3-state Potts model on the breathing pyrochlore lattice, with J₁, J₂ and J₃

The infinite breathing pyrochlore lattice has sites (0,0,0), (2,2,0), (2,0,2), (0,2,2), repeated with periods (5,5,0), (5,0,5) and (0,5,5), with metric R² = x² + y² + z². Each site has one of 3 colours s, and H = Σ J δ(sᵢ, sⱼ), counting each pair once, with couplings labelled by symmetry class.

class | R² | example | pairs per site
1 | 8 | (0,0,0) to (2,2,0) | 3/2
2 | 18 | (−3,−3,0) to (0,0,0) | 3/2
3 | 38 | (0,0,0) to (5,−3,2) | 6

Bound the ground-state energy per site, E₀, for (J₁, J₂, J₃) = (−5, 3, 5), (1, 1, 1), (8, −3, 4) and (10, 4, 3).

With spatial averages P = ⟨δ(sᵢ, sⱼ)⟩, the energy per site is E = (3/2)J₁P₁ + (3/2)J₂P₂ + 6J₃P₃. An inequality that holds in every state of a small cluster can be averaged over all the cluster's symmetry images. That makes it a linear constraint on these moments in any configuration, periodic or not. Below, a, b, c, … are the values on a cluster's sites, in order, and brackets give the classes of their pairs. Each step adds a constraint that the last optimum violates, and minimizes E again. The steps were picked from a wider search, with the final certificate known.

For (−5, 3, 5), E = −(15/2)P₁ + (9/2)P₂ + 30P₃. Term by term, E ≥ −15/2 at the moments (P₁, P₂, P₃) = (1, 0, 0).
On the regular tetrahedron a (0,−3,−3), b (−3,0,−3), c (−3,−3,0), d (0,0,0) [all pairs in class 2], unit weights give ⟨Σ N²⟩ = 4 + 12P₂ ≥ 4+1+1, or L₁ = −1 + 6P₂ ≥ 0. Here N is the total weight of the sites of one colour, and 3 integers with a given sum have the least Σ N² when as equal as possible. It was −1 at the last optimum; now linear programming gives E ≥ −27/4 at (1, 1/6, 0).
On the triangle a (−3,−3,0), b (0,0,0), c (2,0,2) [bc in class 1; ab in 2; ac in 3], weights 1, −1, 1 give ⟨Σ N²⟩ = 3 − 2P₁ − 2P₂ + 2P₃ ≥ 1, or L₂ = 1 − P₁ − P₂ + P₃ ≥ 0. It was −1/6; now E ≥ −11/2 at (5/6, 1/6, 0).
On a (0,−3,−3), b (7,0,−3), c (5,−5,0), d (0,0,0), e (2,0,2) [de in 1; ad in 2; ac, ae, bc, ce in 3; be, cd in a further class 4, with R² = 50; ab, bd in a further class 5, with R² = 58], weights 1, 1, 2, −1, 2 give ⟨Σ N²⟩ = 11 − 4P₁ − 2P₂ + 20P₃ ≥ 4+4+1, or L₃ = 1 − 2P₁ − P₂ + 10P₃ ≥ 0. It was −5/6; now E ≥ −101/32 at (15/16, 1/6, 5/48).
On a (0,−3,−3), b (7,0,−3), c (5,−5,0), d (0,0,0), e (2,2,0), f (2,0,2) [de, df, ef in 1; ad in 2; ac, ae, af, bc, be, cf in 3; bf, cd in 4; ab, bd, ce in 5], weights 1, 1, 1, −2, 1, 2 give ⟨Σ N²⟩ = 12 − 8P₁ − 4P₂ + 16P₃ ≥ 4+1+1, or L₄ = 3 − 4P₁ − 2P₂ + 8P₃ ≥ 0. It was −1/4; now E ≥ −3 at (5/6, 1/6, 1/12).
On a (0,−3,−3), b (7,0,−3), c (7,−3,0), d (0,0,0), e (2,2,0), f (5,−3,2), g (2,0,2) [cf, de, dg, eg in 1; ad, bc, fg in 2; ae, ag, be, bf, cg, df, ef in 3; af, bg, ce in 4; ab, ac, bd, cd in 5], weights 1, 1, −1, 1, 1, 2, −1 give ⟨Σ N²⟩ = 10 − 6P₁ − 4P₂ + 16P₃ ≥ 4+1+1, or L₅ = 2 − 3P₁ − 2P₂ + 8P₃ ≥ 0. It was −1/6; now E ≥ −79/28 at (5/7, 1/6, 5/84).
On a (5,0,−5), b (2,−5,−3), c (7,−3,0), d (0,0,0), e (2,2,0), f (2,0,2), with [ab] for δ(a, b), add these lines, whose means follow the arrows:
  −([de] + [df] + [ef]) → −3P₁
  2([ab] + [ac] + [ae] + [bc] + [bd] + [cf]) → 12P₃
Over 3⁶ states the least sum is −1, so L₆ = 1 − 3P₁ + 12P₃ ≥ 0. It was −3/7; now E ≥ −7/4 at (1, 1/6, 1/6).
The certificate is E + 7/4 = (3/4)L₁ + (5/2)L₆, in which no term is negative. From above, a search of periodic cells suggests colour 1 where x − z ≡ 0, 2, 13 mod 15; colour 2 for 3, 5, 7; otherwise colour 3 (12-site cell). Per cell 18 of 18, 3 of 18 and 12 of 72 pairs are alike, which matches the optimum, so E₀ = −7/4.
Relative to the ordering energy (a uniformly random configuration’s energy minus this one’s), 9 + 7/4 = 43/4, the gap went 53%, 47%, 35%, 13%, 12%, 10%, 0, and dropping one constraint reopens it to 7.0% (L₁) or 10% (L₆). For general couplings the multipliers are J₂/4 on L₁, J₃/2 on L₆ and (−3J₁ − 3J₃)/2 on (1 − P₁). Varying J₃ alone, the proof holds for 0 ≤ J₃ ≤ 5.

For (1, 1, 1), E = (3/2)P₁ + (3/2)P₂ + 6P₃. With L₁ to L₆, E ≥ 1/4 at (0, 1/6, 0).
On the tetrahedron a (−3,0,−3), b (−3,−3,0), c (0,0,0), d (0,2,2) [cd in 1; ab, ac, bc in 2; ad, bd in 3], unit weights give ⟨Σ N²⟩ = 4 + 2P₁ + 6P₂ + 4P₃ ≥ 4+1+1, or L₇ = −1 + P₁ + 3P₂ + 2P₃ ≥ 0. It was −1/2; now E ≥ 1/2 at (0, 1/3, 0).
On the tetrahedron a (−3,−3,0), b (0,0,0), c (2,0,2), d (0,2,2) [bc, bd, cd in 1; ab in 2; ac, ad in 3], unit weights give ⟨Σ N²⟩ = 4 + 6P₁ + 2P₂ + 4P₃ ≥ 4+1+1, or L₈ = −1 + 3P₁ + P₂ + 2P₃ ≥ 0. It was −2/3; now E ≥ 3/4 at (1/4, 1/4, 0).
On a (0,−3,−3), b (7,0,−3), c (5,2,−3), d (7,−3,0), e (0,0,0), f (2,2,0), g (5,−3,2) [bc, dg, ef in 1; ae, bd, cf in 2; af, bf, bg, cd, ce, eg, fg in 3; ac, ag, cg, df in 4; ab, ad, be, de in 5], weights −1, 2, 1, 1, 1, 1, 2 give ⟨Σ N²⟩ = 13 + 10P₁ + 4P₂ + 22P₃ ≥ 9+4+4, or L₉ = −2 + 5P₁ + 2P₂ + 11P₃ ≥ 0. It was −1/4; now E ≥ 21/26 at (4/13, 3/13, 0).
On a (0,0,0), b (5,5,0), c (2,0,2), d (7,2,5) [ac in 1; bc, bd, cd in 3; ab in a further class 4′, with R² = 50; ad in a further class 7, with R² = 78], weights −1, 1, 1, 1 give ⟨Σ N²⟩ = 4 − 2P₁ + 6P₃ − 2P₄′ − 2P₇ ≥ 1+1, or 1 − P₁ + 3P₃ − P₄′ − P₇ ≥ 0. On a (0,−3,−3), b (−3,0,−3), c (0,0,0), d (2,2,0), e (−5,−3,2) [cd in 1; ab, ac, bc in 2; ad, bd, be, ce in 3; ae in 4′; de in 7], unit weights give ⟨Σ N²⟩ = 5 + 2P₁ + 6P₂ + 8P₃ + 2P₄′ + 2P₇ ≥ 4+4+1, or −2 + P₁ + 3P₂ + 4P₃ + P₄′ + P₇ ≥ 0. Adding these two cancels P₄′ and P₇ and leaves L₁₀ = −1 + 3P₂ + 7P₃ ≥ 0. It was −4/13; now E ≥ 9/10 at (4/15, 1/3, 0).
On the tetrahedron a (5,2,−3), b (7,−3,0), c (0,0,0), d (2,0,2) [cd in 1; ab, ac, ad, bd in 3; bc in 5], unit weights give ⟨Σ N²⟩ = 4 + 2P₁ + 8P₃ + 2P₅ ≥ 4+1+1, or −1 + P₁ + 4P₃ + P₅ ≥ 0. On the tetrahedron a (0,−3,−3), b (7,−3,0), c (0,0,0), d (2,2,0) [cd in 1; ac in 2; ad in 3; bd in 4; ab, bc in 5], weights 1, −1, 1, 1 give ⟨Σ N²⟩ = 4 + 2P₁ + 2P₂ + 2P₃ − 2P₄ − 4P₅ ≥ 1+1, or 1 + P₁ + P₂ + P₃ − P₄ − 2P₅ ≥ 0. On a (0,−3,−3), b (0,0,0), c (2,2,0), d (5,−3,2), e (2,0,2) [bc, be, ce in 1; ab, de in 2; ac, ae, bd, cd in 3; ad in 4], unit weights give ⟨Σ N²⟩ = 5 + 6P₁ + 4P₂ + 8P₃ + 2P₄ ≥ 4+4+1, or −2 + 3P₁ + 2P₂ + 4P₃ + P₄ ≥ 0. Adding these three with weights 2, 1 and 1 cancels P₄ and P₅ and leaves L₁₁ = −3 + 6P₁ + 3P₂ + 13P₃ ≥ 0. It was −2/5; now E ≥ 1 at (1/3, 1/3, 0).
The certificate is E − 1 = (1/4)L₁₀ + (1/4)L₁₁ + P₃. Take colour 1 where z ≡ 0, 7 mod 15; colour 2 for 2, 10; otherwise colour 3 (12-site cell). Per cell 6 of 18, 6 of 18 and 0 of 72 pairs are alike, which matches the optimum, so E₀ = 1.
Relative to the ordering energy, 3 − 1 = 2, the gap went 38%, 25%, 13%, 9.6%, 5.0%, 0, and dropping one constraint reopens it to 3.5% (L₁₀) or 5.0% (L₁₁). As P₁ = 1/3 − (1/6)L₁₀ + (1/6)L₁₁ − P₃, any configuration within ε of E₀ has 1/3 − ε ≤ P₁ ≤ 1/3 + (2/3)ε.

For (8, −3, 4), E = 12P₁ − (9/2)P₂ + 24P₃. With L₁ to L₁₁, E ≥ −9/2 at (0, 1, 0).
On the regular tetrahedron a (0,0,0), b (2,2,0), c (2,0,2), d (0,2,2) [all pairs in class 1], unit weights give ⟨Σ N²⟩ = 4 + 12P₁ ≥ 4+1+1, or L₁₂ = −1 + 6P₁ ≥ 0. It was −1; now E ≥ −31/24 at (1/6, 29/36, 1/72).
On a (−3,0,−3), b (0,0,0), c (−5,5,0), d (−8,0,2), e (0,2,2) [be in 1; ab in 2; ac, ae, cd, ce in 3; ad, bc in 4; bd, de in a further class 6, with R² = 68], weights 2, −1, 2, 1, 1 give ⟨Σ N²⟩ = 11 − 2P₁ − 4P₂ + 20P₃ ≥ 4+4+1, or L₁₃ = 1 − P₁ − 2P₂ + 10P₃ ≥ 0. It was −23/36; now E ≥ 37/224 at (1/6, 185/336, 3/112).
On the tetrahedron a (0,0,0), b (5,5,0), c (2,0,2), d (−3,2,5) [ac in 1; ad, bc, cd in 3; ab in 4′; bd in a further class 8, with R² = 98], unit weights give ⟨Σ N²⟩ = 4 + 2P₁ + 6P₃ + 2P₄′ + 2P₈ ≥ 4+1+1, or −1 + P₁ + 3P₃ + P₄′ + P₈ ≥ 0. On a (5,0,−5), b (0,−3,−3), c (−3,−3,0), d (2,2,0) [bc in 2; ab, ad, bd in 3; cd in 4′; ac in 8], weights 1, 1, −1, 1 give ⟨Σ N²⟩ = 4 − 2P₂ + 6P₃ − 2P₄′ − 2P₈ ≥ 1+1, or 1 − P₂ + 3P₃ − P₄′ − P₈ ≥ 0. Adding these two cancels P₄′ and P₈ and leaves L₁₄ = P₁ − P₂ + 6P₃ ≥ 0. It was −25/112; now E ≥ 17/20 at (1/6, 29/30, 2/15).
On the tetrahedron a (0,0,0), b (5,5,0), c (2,0,2), d (0,2,2) [ac, ad, cd in 1; bc, bd in 3; ab in 4′], unit weights give ⟨Σ N²⟩ = 4 + 6P₁ + 4P₃ + 2P₄′ ≥ 4+1+1, or −1 + 3P₁ + 2P₃ + P₄′ ≥ 0. On a (0,−3,−3), b (5,−5,0), c (0,0,0), d (5,−3,2), e (2,0,2) [bd, ce in 1; ac, de in 2; ab, ae, be, cd in 3; ad, bc in 4], weights 1, 1, −1, −1, 1 give ⟨Σ N²⟩ = 5 − 4P₁ − 4P₂ + 8P₃ − 4P₄ ≥ 1, or 1 − P₁ − P₂ + 2P₃ − P₄ ≥ 0. On a (5,0,−5), b (0,5,−5), c (5,2,−3), d (0,0,0), e (2,2,0), f (5,5,0) [ac, de in 1; ce, cf, ef in 2; ae, bc, be, cd in 3; ab, ad, bd in 4; af, bf, df in 4′], weights 1, 1, 1, 1, 1, −1 give ⟨Σ N²⟩ = 6 + 4P₁ − 2P₂ + 8P₃ + 6P₄ − 6P₄′ ≥ 4+1+1, or 2P₁ − P₂ + 4P₃ + 3P₄ − 3P₄′ ≥ 0. Adding these three with weights 3, 3 and 1 cancels P₄ and P₄′ and leaves 8P₁ − 4P₂ + 16P₃ ≥ 0, or L₁₅ = 2P₁ − P₂ + 4P₃ ≥ 0. It was −1/10; now E ≥ 1 at (1/6, 2/3, 1/12).
The certificate is E − 1 = L₁₂ + 3L₁₄ + (3/2)L₁₅. Take colour 1 at (0,0,−10), (0,−3,−3), (−3,0,−3), (−3,−3,0), (0,0,0), (5,2,7), (2,5,7), (2,2,10); colour 2 at (2,2,−10), (2,−3,−5), (5,0,−5), (−3,2,−5), (0,5,−5), (5,−3,2), (2,0,2), (0,2,2), (−3,5,2), (0,−3,7), (−3,0,7), (0,0,10); otherwise colour 3, with periods (10,0,0), (0,10,0), (5,5,20) (32-site cell). Per cell 8 of 48, 32 of 48 and 16 of 192 pairs are alike, which matches the optimum, so E₀ = 1.
Relative to the ordering energy, 21/2 − 1 = 19/2, the gap went 58%, 24%, 8.8%, 1.6%, 0, and dropping one constraint reopens it to 2.6% (L₁₂), 2.7% (L₁₄) or 1.6% (L₁₅). The simpler choice of colour 1 where x − z ≡ 0 mod 3; colour 2 for 2; otherwise colour 3 (12-site cell) has moments (1/6, 1, 1/6), so the certificate's nonzero term is L₁₄ = 1/6, and it lies 3·(1/6) = 1/2 above the lower bound.

For (10, 4, 3), E = 15P₁ + 6P₂ + 18P₃. With L₁ to L₁₅, E ≥ 201/34 at (7/34, 7/34, 3/34).
On a cluster of 12 sites, optimized weights (not listed), checked on all 3¹² states, give L₁₆ = −22 + 44P₁ + 22P₂ + 85P₃ ≥ 0. It was −31/34; now E ≥ 495/82 at (1/6, 79/246, 11/123).
The certificate is E − 495/82 = (114/41)L₈ + (3/82)L₁₂ + (6/41)L₁₆. Take colour 1 at (0,−3,−13), (2,2,−10), (−3,2,−5), (0,0,0), (2,2,0), (0,−3,7), (−3,0,7), (0,2,12); colour 2 at (2,0,−8), (0,2,−8), (0,−3,−3), (0,2,2), (0,5,5), (0,0,10), (−3,2,15), (0,5,15); otherwise colour 3, with periods (5,5,0), (5,−5,0), (0,0,30) (24-site cell). Per cell 6 of 36, 8 of 36 and 20 of 144 pairs are alike, and the moments are (1/6, 2/9, 5/36), so 495/82 ≤ E₀ ≤ 19/3. The gap, (6/41)·(73/36) = 73/246, comes from L₁₆ = 73/36. The search did not close it.
Relative to the ordering energy, 13 − 19/3 = 20/3, the gap went 6.3%, 4.5%, and dropping one constraint widens it to 7.0% (L₈), 4.6% (L₁₂) or 6.3% (L₁₆). The simpler choice of colour 1 where 4x + 3z ≡ 1, 3, 8, 11, 16 mod 20; colour 2 for 0, 4, 10, 15, 19; otherwise colour 3 (16-site cell) has moments (1/6, 5/24, 7/48), so the certificate's nonzero term is L₁₆ = 37/16, and it lies (6/41)·(37/16) = 111/328 above the lower bound.

The searches whose results were kept took 1 s.